Casimir bounds for Fe₈ as a sulfide-bridged doubly bridged double cubane

All 8 sites are Fe²⁺ (s = 2). H = Σ J Sᵢ·Sⱼ over 14 bonds (model values, cm⁻¹):
J = 100 on 1–2, 1–3, 1–4, 2–3, 2–4, 3–4, 3–6, 4–5, 5–6, 5–7, 5–8, 6–7, 6–8, 7–8
Bound E₀, the lowest of its 390,625 energies, by splitting H into solvable pieces.

Bounds are rounded outwards (lower ones down, upper ones up). Gaps come from the printed bounds.

If H is a sum of pieces, E₀ is at least the sum of their lowest eigenvalues. S(A) sums the spins on the sites A, so S(A)² = Σ s(s+1) + 2Σ Sᵢ·Sⱼ. Two such spins of sizes a and b, coupled to c (written a ⊗ b → c), have S(A)·S(B) = [c(c+1) − a(a+1) − b(b+1)]/2. Images are under the 16 symmetries generated by (7 8), (3 4)(5 6), (1 2) and (1 7)(2 8)(3 5)(4 6).

Minimizing each bond, E₀ ≥ −14×100×2×(2 + 1) = −8400. That would need S₃·S(1,2,4,6) = −4×6 = −24, below its minimum −18.

A star is a site with some of its neighbours. A linear program shares the couplings among stars:
  50 S₃·S(1,2,4,6) ≥ −50×2×(8 + 1) = −900; likewise S₄·S(1,2,3,5), S₅·S(4,6,7,8) and S₆·S(3,5,7,8)
  50 S₁·S(2,3,4) ≥ −50×2×(6 + 1) = −700; likewise S₂·S(1,3,4), S₇·S(5,6,8) and S₈·S(5,6,7)
Pairs in several pieces get their full J: 2×50 = 100 on 1–2, 1–3, 3–4, 3–6 (and pairs equivalent by symmetry). So E₀ ≥ −4×900 − 4×700 = −6400. No weights do better: ⟨Sᵢ·Sⱼ⟩ = −6 on 1–2, 3–4, 5–6, 7–8; −4 on 1–3, 1–4, 2–3, 2–4, 3–6, 4–5, 5–7, 5–8, 6–7, 6–8 obeys all such inequalities at this energy. But it makes S(1,2,3,4)² = 24 + 2×(−2×6 − 4×4) = −32, below its minimum 0.

Adding triangles and tetrahedra:
  50 S(1,2,3,4)² ≥ 0; likewise S(5,6,7,8)²
  100 S₃·S₆ ≥ −100×2×(2 + 1) = −600; likewise S₄·S₅
Subtract the squares' s(s+1) terms, 400×6 = 2400. So E₀ ≥ −2×600 − 2400 = −3600. Bicliques such as S(1,2)·S(3,4) gain nothing.

S(A)², S(B)² and S(A)·S(B) commute, so mixed pieces are solvable too, bonded or not:
  50 S₃·S(1,2,4,6) + 12.5 S(1,2,4,6)² is least at 2 ⊗ 4 → 2: 50×(−10) + 12.5×20 = −250 [4 images]
  −25 S₃·S(5,7,8) + 12.5 S(5,7,8)² is least at 2 ⊗ 2 → 4: −25×4 + 12.5×6 = −25 [4 images]
Pairs in several pieces get their full J: 4×25 = 100 on 1–2; 50 + 2×25 = 100 on 1–3; 25 − 25 = 0 on 1–5; 2×50 = 100 on 3–4, 3–6; 2×25 − 2×25 = 0 on 3–5 (and pairs equivalent by symmetry). Subtract the squares' s(s+1) terms, 350×6 = 2100. So E₀ ≥ −4×250 − 4×25 − 2100 = −3200.

Any state's mean energy bounds E₀ from above. A collinear state with 2, 3, 5, 7 down frustrates 1–4, 2–3, 5–7, 6–8 and gives −10×400 + 4×400 = −2400. In a coupled state Sᵢ acts as gᵢS(A) (projection theorem), with g = 1 at first. Joining A to B adds the energy K times the product S(A)·S(B), where K = Σ J gᵢgⱼ over the bonds between them:
  Align S(3,5) to 4: g = 1/2.
  Align S(4,6) to 4: g = 1/2.
  S₇ with S₈, 2 ⊗ 2 → 0: product (0 − 6 − 6)/2 = −6, K = 100, energy −600.
  S₁ with S₂, 2 ⊗ 2 → 0: product (0 − 6 − 6)/2 = −6, K = 100, energy −600.
  S(3,5) with S(4,6), 4 ⊗ 4 → 0: product (0 − 20 − 20)/2 = −20, K = 4×100×(1/2)×(1/2) = 100, energy −2000.
So E₀ ≤ −2×600 − 2000 = −3200, with S = 0.

method | certified E₀ | relative gap to −3200.0
14 bonds | ≥ −8400.0 | 163%
+ 60 stars | ≥ −6400.0 | 100%
+ 10 triangles and tetrahedra | ≥ −3600.0 | 13%
+ 7 bicliques | ≥ −3600.0 | 13%
8 pieces as above | ≥ −3200.0 | 0
SDP, ⟨O†O⟩ ≥ 0 for O linear in the spins (7 moments, <0.1 s) | ≥ −3600.1 | 13%
SDP, O quadratic (67 moments, <0.1 s) | ≥ −3200.01 | <0.001%
collinear | ≤ −2400.0 | 25%
coupled | ≤ −3200.0 | 0

The bounds meet: E₀ = −3200 cm⁻¹ exactly, and the coupled state minimizes every piece of the last split at once.